Band bottom of a body-centred tetragonal array of quantum dots with space group I422

A particle in the infinite continuum has H = −∇²/(4π²) + V. The cell is spanned by perpendicular vectors of lengths 1, 1 and 1.25, with the extra translation (1/2, 1/2, 1/2). With centres in fractional coordinates, V = −3 in balls of radius 0.09 centred at (0.1, 1/4, 0.9), (0.1, 3/4, 0.1), (1/4, 0.1, 0.1), (1/4, 0.4, 0.6), (1/4, 0.6, 0.4), (1/4, 0.9, 0.9), (0.4, 1/4, 0.4) and (0.4, 3/4, 0.6); and V = 0 elsewhere. Bound its least energy E₀.

Bounds are rounded outwards (lower ones down, upper ones up), and each term in a sum's upper bound is rounded up. Percentage widths come from the printed numbers.

The balls fill f = 16×(4π/3)×0.09³/1.25 ≈ 0.0390864 of the cell. So ⟨V⟩ ≈ −0.11726, its variance is σ² ≈ 0.33803, and −3 ≤ E₀ ≤ −0.1172. Wave vectors are listed in the reciprocal basis, so exp(2πi G·r) is periodic for integers G = (h, j, l) with h + j + l even, and |G|² = h² + j² + 0.64l². The ground state is periodic, and every wave but the constant has kinetic energy t = |G|² ≥ 1.64. Temple's bound fails, since 1.64 − 3 doesn't exceed ⟨V⟩. Capping all those t at 1.64 lowers H to 1.64 + V minus 1.64 times the projector on the constant. So E is a lower bound if 1.64 + V − E is positive, with harmonic mean at least 1.64. At E = −1.4892 that mean is 1/(0.0390864/0.1292 + 0.9609136/3.1292) ≈ 1.64040.

The Fourier coefficients are V(G) = V f F S, where F = 3(sin x − x cos x)/x³ at x = 2π|G| × radius, and S is the mean of exp(−2πi G·r) over the centres. Let w sum |V(G)|² over a set of equivalent G, so that by Parseval the w total σ². Among the first shells, it vanishes for (1, 1, 0) and (1, 1, 2). Off the constant, H ≥ t − 3, so by the Schur complement any E below −1.36 with Σ w/(t − 3 − E) ≤ ⟨V⟩ − E is a lower bound. Try E = −1.3689, with F and w calculated from unrounded values:

G | count | t | x | F | S | w | w/(t − 1.6311) ≤
(1, 0, 1) | 8 | 1.64 | 0.72 | 0.949 | 0.327 | 0.0105988 | 1.19088
(0, 0, 2) | 2 | 2.56 | 0.90 | 0.920 | 0.309 | 0.002225 | 0.00240
(2, 0, 0) | 4 | 4 | 1.13 | 0.878 | −0.345 | 0.00506 | 0.00214
(2, 1, 1) | 16 | 5.64 | 1.34 | 0.831 | −0.327 − 0.280i | 0.02813 | 0.00702
(2, 0, 2) | 8 | 6.56 | 1.45 | 0.805 | −0.107 | 0.000813 | 0.00017
(1, 0, 3) | 8 | 6.76 | 1.47 | 0.800 | −0.125 | 0.00110 | 0.00022

The remaining 0.2901, or 86% of σ², has t ≥ 8 and adds at most 0.04555. The total, 1.24838, is under ⟨V⟩ − E ≥ 1.25164, so E₀ ≥ −1.3689, which beats −1.4892.

In real space, cut out a ball of radius 0.16 around each dot, with a free (Neumann) wall, which can only lower the energy. These don't overlap, and H ≥ 0 between them. At E = −0.5885 the radial solution sin(qr)/r has q ≈ 9.7572, no node, and u′/u ≈ −3.0146 at r = 0.09. The outer solution, with decay rate 4.820 and no slope at the wall, has the lower value −3.0148 there. Joined, they make a positive u with Hu ≥ Eu, so E₀ ≥ −0.5885, which is better than −1.3689.

Now keep all waves below t = Λ, and write [g] for a function's matrix in them. Schur's bound subtracts ([V²] − [V]²)/(Λ − 3 − E) from [V]. Capping the kinetic energy at Λ replaces [V] by [1/(Λ + V − E)]⁻¹ − Λ + E, since a positive g is at least [1/g]⁻¹. Either way, E is a lower bound if t plus that matrix has no eigenvalue below E.

waves | Λ | Ritz (upper) | Schur | capped | width/(⟨V⟩ − E₀) | time
1 | 1.64 | −0.11 | −1.59 | −1.49 | 4042% | 5 ms
15 | 4 | −0.12 | −0.42 | −0.38 | 762% | 5 ms
59 | 8 | −0.132 | −0.207 | −0.200 | 199% | 14 ms
161 | 16 | −0.143 | −0.166 | −0.164 | 62% | 92 ms
395 | 29 | −0.1491 | −0.1564 | −0.1560 | 20% | 0.6 s
1001 | 52.8 | −0.1514 | −0.1537 | −0.1536 | 6.4% | 8.8 s

So −0.1536 ≤ E₀ ≤ −0.1514. The table's percentages take ⟨V⟩ − E₀ as 0.03414. From 161 waves on, the width falls about as Λ^−1.9. The Ritz state has kinetic energy 0.043, and 6.5% of its weight in the balls, which fill 3.9%.

Second-order perturbation theory has Σw/t ≈ 0.00646 + 0.00087 + 0.00127 + 0.00499 + 0.00012 + 0.00016, plus at most 0.03627. Its energy, in [−0.1674, −0.1311], isn't placed on either side of E₀ by these bounds.

At other strengths:

V scaled by | ⟨V⟩ | capped, one wave | E₀ from 395 waves
−1 | 0.1173 | 0.0418 | [0.0930, 0.0958]
0.25 | −0.0293 | −0.0511 | [−0.03131, −0.03101]
1 | −0.1173 | −1.4892 | [−0.1560, −0.1491]
4 | −0.4690 | −10.4338 | [−2.03, −1.50]